Moment bounds for two spin-1 ions joined by two ligands at 100°

The cluster has eight orbitals and 12 electrons, with model parameters in eV:
- ions A and B: orbitals d₁ and d₂ at ε = −5.4; U = 5, J = 0.8
- ligands L and M: orbitals x and y at ε = −8; U = 4, J = 0.8
Each atom has Σ εᵢnᵢ + U Σ nᵢ↑nᵢ↓, plus Kanamori's (U − 5J/2)nᵢnⱼ − 2J Sᵢ·Sⱼ + J(c†ᵢ↑c†ᵢ↓cⱼ↓cⱼ↑ + h.c.) for each pair of its orbitals. The hopping −t Σσ (c†ᵢσ cⱼσ + h.c.) has t = 0.46 for A(d₁)–L(x) and A(d₁)–M(x); t = −0.46 for B(d₁)–L(x) and B(d₁)–M(x); t = 0.39 for A(d₁)–L(y), B(d₁)–L(y), A(d₁)–M(y) and B(d₁)–M(y).

E(S) is this finite model's lowest energy with total spin S, measured from −48.4 eV, the rounded minimum without hopping. Do high-degree operators on single atoms or bilinears between atoms give the better lower bound?

Bounds are rounded outwards (lower ones down, upper ones up). Gaps and percentages come from the printed numbers, and those marked ≤ are rounded up.

Writing n(s) for n electrons with spin s, the interacting atoms have these lowest energies at and near their fillings:
- A and B: 1(1/2) at −5.4; 2(0) at −6.6; 2(1) at −8.2; 3(1/2) at −5.2
- L and M: 2(0) at −12.8; 2(1) at −14.4; 3(1/2) at −16; 4(0) at −16

Without hopping, a lowest state has 2(1) on A, 4(0) on L, 4(0) on M and 2(1) on B, at −8.2 − 16 − 16 − 8.2. With it, numerical eigenvectors give E(0) ≤ −0.44789, E(1) ≤ −0.44782 and E(2) ≤ −0.44768. For certified lower bounds we minimize ⟨H⟩ over symmetric moments that make ⟨X†Y⟩ positive semidefinite for X and Y in one list for the whole cluster, in a state annihilated by Σnᵢ − 12, by the total Sᶻ − S and S⁺, and by operators that lead to an impossible sector. The list always has 1, c, c† and the bilinears within each atom.

One route adds the bilinears between atoms, which gives the D, Q and G conditions. The other makes each interacting atom's density matrix positive, and adds the spin-½ parts of its cubic operators c†cc and quintic ones c†c†ccc, with adjoints, in which just one orbital, a hopping one, appears an odd number of times. For example, with A's orbitals numbered in order, the commutator of c₁↑ with that atom's energy is −5.4c₁↑ + 5n₁↓c₁↑ + 2.6n₂↑c₁↑ + 3.4n₂↓c₁↑ − 0.8S⁻₂c₁↓ + 0.8c†₁↓c₂↓c₂↑. Spin dressing adds Sᶻc↑ + S⁻c↓, with an ion's spin and another atom's hopping electron.

constraints | moments for each S | seconds | E(0) ≥ | E(1) ≥ | E(2) ≥ | gap/|E(0)|
atomic density matrices | 111, 225, 225 | 0.4 | −0.551 | −0.5234 | −0.4504 | 23%
those + cubic | 283, 569, 569 | 2.2 | −0.4732 | −0.4663 | −0.44772 | 5.7%
those + cubic + quintic | 679, 1361, 1361 | 13 | −0.4704 | −0.4655 | −0.44772 | 5.0%
DQG | 289, 696, 696 | 2.7 | −0.44806 | −0.44785 | −0.44769 | 0.038%
DQG + atomic density matrices | 299, 713, 713 | 7.9 | −0.44805 | −0.44785 | −0.44769 | 0.036%
both routes | 811, 1737, 1737 | 44 | −0.44802 | −0.44784 | −0.44769 | 0.029%
both + spin dressing | 998, 2137, 2137 | 76 | −0.44795 | −0.44784 | −0.44769 | ≤0.02%

For the singlet, which hopping takes down to −0.448 eV, DQG ends within 0.17 meV, while the atomic route leaves 22.51 meV. These are some uncertified optimal moments for S = 0, each rounded on its own, where a hop is Σσ (c†c + h.c.).

mean of | first row | with cubic | DQG | last row | trial state, symmetrized
electrons in A(d₁) | 1.000 | 1.025 | 1.064 | 1.064 | 1.064
electrons in A(d₂) | 1.088 | 1.049 | 1.000 | 1.000 | 1.000
electrons in L(x) | 1.918 | 1.956 | 1.962 | 1.962 | 1.962
electrons in L(y) | 1.994 | 1.969 | 1.974 | 1.974 | 1.974
electrons in B(d₁) | 1.000 | 1.025 | 1.064 | 1.064 | 1.064
electrons in B(d₂) | 1.088 | 1.049 | 1.000 | 1.000 | 1.000
spin squared on A | 1.890 | 1.906 | 1.920 | 1.920 | 1.920
spin squared on B | 1.890 | 1.906 | 1.920 | 1.920 | 1.920
hop A(d₁)–L(x) | 0.550 | 0.296 | 0.268 | 0.270 | 0.270
hop A(d₁)–L(y) | 0.043 | 0.242 | 0.218 | 0.216 | 0.216
hop L(x)–B(d₁) | −0.550 | −0.296 | −0.268 | −0.270 | −0.270
hop L(y)–B(d₁) | 0.043 | 0.242 | 0.218 | 0.216 | 0.216
spin product of A and B | −1.824 | −1.850 | −1.873 | −1.874 | −1.874

Scaling every hopping changes the comparison as follows.

S | factor | E(S) ≤ | with cubic | gap | DQG | gap
0 | 0.25 | −0.030138 | −0.03027 | 0.44% | −0.030140 | ≤0.01%
0 | 0.5 | −0.11860 | −0.1205 | 1.6% | −0.11862 | ≤0.02%
0 | 2 | −1.5237 | −1.754 | 15% | −1.5252 | 0.098%
0 | 4 | −5.7833 | −6.020 | 4.1% | −5.8009 | 0.30%
1 | 0.25 | −0.030137 | −0.030232 | 0.32% | −0.030139 | ≤0.01%
1 | 0.5 | −0.11860 | −0.1201 | 1.3% | −0.11861 | ≤0.01%
1 | 2 | −1.52236 | −1.694 | 11% | −1.52267 | 0.020%
1 | 4 | −5.1622 | −5.535 | 7.2% | −5.1746 | 0.24%
2 | 0.25 | −0.030137 | −0.030138 | ≤0.01% | −0.030138 | ≤0.01%
2 | 0.5 | −0.11859 | −0.11860 | ≤0.01% | −0.11860 | ≤0.01%
2 | 2 | −1.51954 | −1.51992 | 0.025% | −1.51955 | ≤0.01%
2 | 4 | −4.37443 | −4.3758 | 0.031% | −4.37444 | ≤0.01%